Ground-state bootstrap of coupled anharmonic modes

On the whole of ℝ², with ħ = 1, H = ½(p_x² + p_y²) + V and
  V = −2x² + 0.5x⁴ + y² + y⁴ − 0.1x²y² + xy + 0.25xy².
Bound the ground energy E₀ on both sides.

Bounds, including derived ones, are rounded outwards (lower ones down, upper ones up). Widths, growth factors and percentages come from the printed numbers, and keep two significant digits.

The partial derivatives of V are
  V_x = 2x³ − 0.2xy² + 0.25y² − 4x + y
  V_y = −0.2x²y + 4y³ + 0.5xy + x + 2y
Stationarity, ⟨[H, O]⟩ = 0, gives
  O = xp_x: ⟨p_x²⟩ = 2⟨x⁴⟩ − 0.2⟨x²y²⟩ + 0.25⟨xy²⟩ − 4⟨x²⟩ + ⟨xy⟩
  O = yp_y: ⟨p_y²⟩ = −0.2⟨x²y²⟩ + 4⟨y⁴⟩ + 0.5⟨xy²⟩ + ⟨xy⟩ + 2⟨y²⟩
  O = p_x: 2⟨x³⟩ − 0.2⟨xy²⟩ + 0.25⟨y²⟩ − 4⟨x⟩ + ⟨y⟩ = 0
  O = p_y: −0.2⟨x²y⟩ + 4⟨y³⟩ + 0.5⟨xy⟩ + ⟨x⟩ + 2⟨y⟩ = 0
So E₀ = ⟨ε⟩, with ε = 1.5x⁴ − 0.3x²y² + 3y⁴ + 0.625xy² − 4x² + 2xy + 2y².

Every state has ⟨O†O⟩ ≥ 0, and the ground state also has ⟨O†[H, O]⟩ ≥ 0, as O cannot lower its energy. For O = ∂_x + W, with a polynomial W, these are ⟨P⟩ ≥ 0 and ⟨N⟩ ≥ 0, where
  P = xV_x + W² − W_x, N = ½V_xx − 2WV_x + 0.5|∇W|², and likewise in the other variables.

From below:
  O = ∂_x + 0.4x + 0.4y − 0.1x² + 0.7y²: P₁ = 2.01x⁴ − 0.34x²y² + 0.49y⁴ − 0.08x³ − 0.08x²y + 0.81xy² + 0.56y³ − 3.84x² + 1.32xy + 0.16y² + 0.2x − 0.4
  O = ∂_y − 0.1 + 0.5x + 1.8y − 0.1y²: P₂ = −0.2x²y² + 4.01y⁴ + 0.4xy² − 0.36y³ + 0.25x² + 2.8xy + 5.26y² − 0.1x − 0.16y − 1.79
  ε − 0.5P₁ − 0.5P₂ = 0.495x⁴ − 0.03x²y² + 0.75y⁴ + 0.04x³ + 0.04x²y + 0.02xy² − 0.1y³ − 2.205x² − 0.06xy − 0.71y² − 0.05x + 0.08y + 1.095
This equals −1.85 + vᵀGv, where the positive pivots of G's Gaussian elimination show that it is a sum of squares:
  v = (y², x², y, x, 1), G = [0.75, −0.015, −0.05, 0.01, −0.426; −0.015, 0.495, 0.02, 0.02, −1.12; −0.05, 0.02, 0.142, −0.03, 0.04; 0.01, 0.02, −0.03, 0.035, −0.025; −0.426, −1.12, 0.04, −0.025, 2.945], pivots ≈ 0.75, 0.49, 0.14, 0.027, 0.052
Hence E₀ ≥ −1.85.

From above:
  O = ∂_x + 1.1x: N₃ = −4.4x⁴ + 0.44x²y² − 0.55xy² + 11.8x² − 2.2xy − 0.1y² − 1.395
  O = ∂_y + 2.6y: N₄ = 1.04x²y² − 20.8y⁴ − 2.6xy² − 0.1x² − 5.2xy − 4.4y² + 0.25x + 4.38
  −ε − 0.35N₃ − 0.24N₄ = 0.04x⁴ − 0.1036x²y² + 1.992y⁴ + 0.1915xy² − 0.106x² + 0.018xy − 0.909y² − 0.06x − 0.56295
This equals −0.84 + vᵀGv:
  v = (y², x², y, x, 1), G = [1.992, −0.0518, 0, 0.09575, −0.47; −0.0518, 0.04, 0, 0, −0.058; 0, 0, 0.031, 0.009, 0; 0.09575, 0, 0.009, 0.01, −0.03; −0.47, −0.058, 0, −0.03, 0.27705], pivots ≈ 2.0, 0.039, 0.031, 0.0026, 0.035
Hence E₀ ≤ 0.84.

Give weight 1 to x and y and weight 2 to each momentum. Both conditions, for all O up to a total weight, and stationarity, for products of two such O, form a semidefinite program in the moments. Its least and greatest ⟨H⟩ bound E₀, and its duals are checked exactly. The width between the bounds is relative to the zero-point energy, E₀ − min V ≈ 2.43.

constraints | free moments | lower | upper | width | seconds
⟨V⟩ with position moments only | 14 | −2.5980 | none | — | 0.01
weight 2, without ⟨O†[H, O]⟩ ≥ 0 | 11 | −1.51 | none | — | 0.02
weight 2 (8 operators) | 17 | −1.51 | 0.63 | 0.88 | 0.03
weight 3 (16 operators) | 35 | −0.30 | 0.40 | 0.29 | 0.1
weight 4 (30 operators) | 52 | −0.1710 | 0.08 | 0.10 | 0.4
weight 5 (50 operators) | 85 | −0.16506 | −0.132 | 0.014 | 2
weight 6 (80 operators) | 115 | −0.1648655 | −0.164782 | 3.4×10⁻⁵ | 12
weight 7 (120 operators) | 167 | −0.16486093 | −0.16486072 | 8.6×10⁻⁸ | 73

Trial states give E₀ ≤ −0.124 (Hartree product) and E₀ ≤ −0.16486084 (44 oscillator states a variable). The bootstrap's upper bound passes the first at weight 5.

With constraints left out at weight 5, each bound's distance from the opposite end of the best interval, [−0.16486093, −0.16486084], grows by the factor in brackets:

restriction | lower | upper
momenta appear in no product | −0.37 (×1000) | 0.46 (×19)
no product of two momenta | −0.1695 (×23) | 0.05 (×6.5)
⟨O†O⟩ only to weight 4 | −0.16584 (×4.9) | 0.01 (×5.3)
no O of weight 5 acts on x | −0.1708 (×30) | 0.07 (×7.1)
no O of weight 5 acts on y | −0.16548 (×3.1) | 0.02 (×5.6)

The same constraints bound other means. The further columns are uncertified.

mean of | certified at weight 5 | a loose optimum at weight 2, without ⟨O†[H, O]⟩ ≥ 0 | Hartree product state
x | [−1.04, −0.64] | −0.018 | −1.22
y | [0.176, 0.264] | 0.047 | 0.30
x² | [1.656, 1.707] | 2.22 | 1.76
y² | [0.319, 0.331] | 0.45 | 0.33
xy | [−0.395, −0.370] | −0.61 | −0.37
x⁴ | [4.07, 4.25] | 4.95 | 4.38
p_x² | [0.974, 1.065] | 0.18 | 1.15

The covariance of x and y is in [−0.29, −0.09], so they are anticorrelated. A Gaussian with variances 0.19 and 0.23, centred at (−1.3, 0.31), gives E₀ ≤ −0.056, above the best upper bound by 4.5% of the zero-point energy. The harmonic approximation min V + ½Σω, with min V ≈ −2.598 and ω ≈ 2.23, 3.20, gives 0.117, which is provably too high.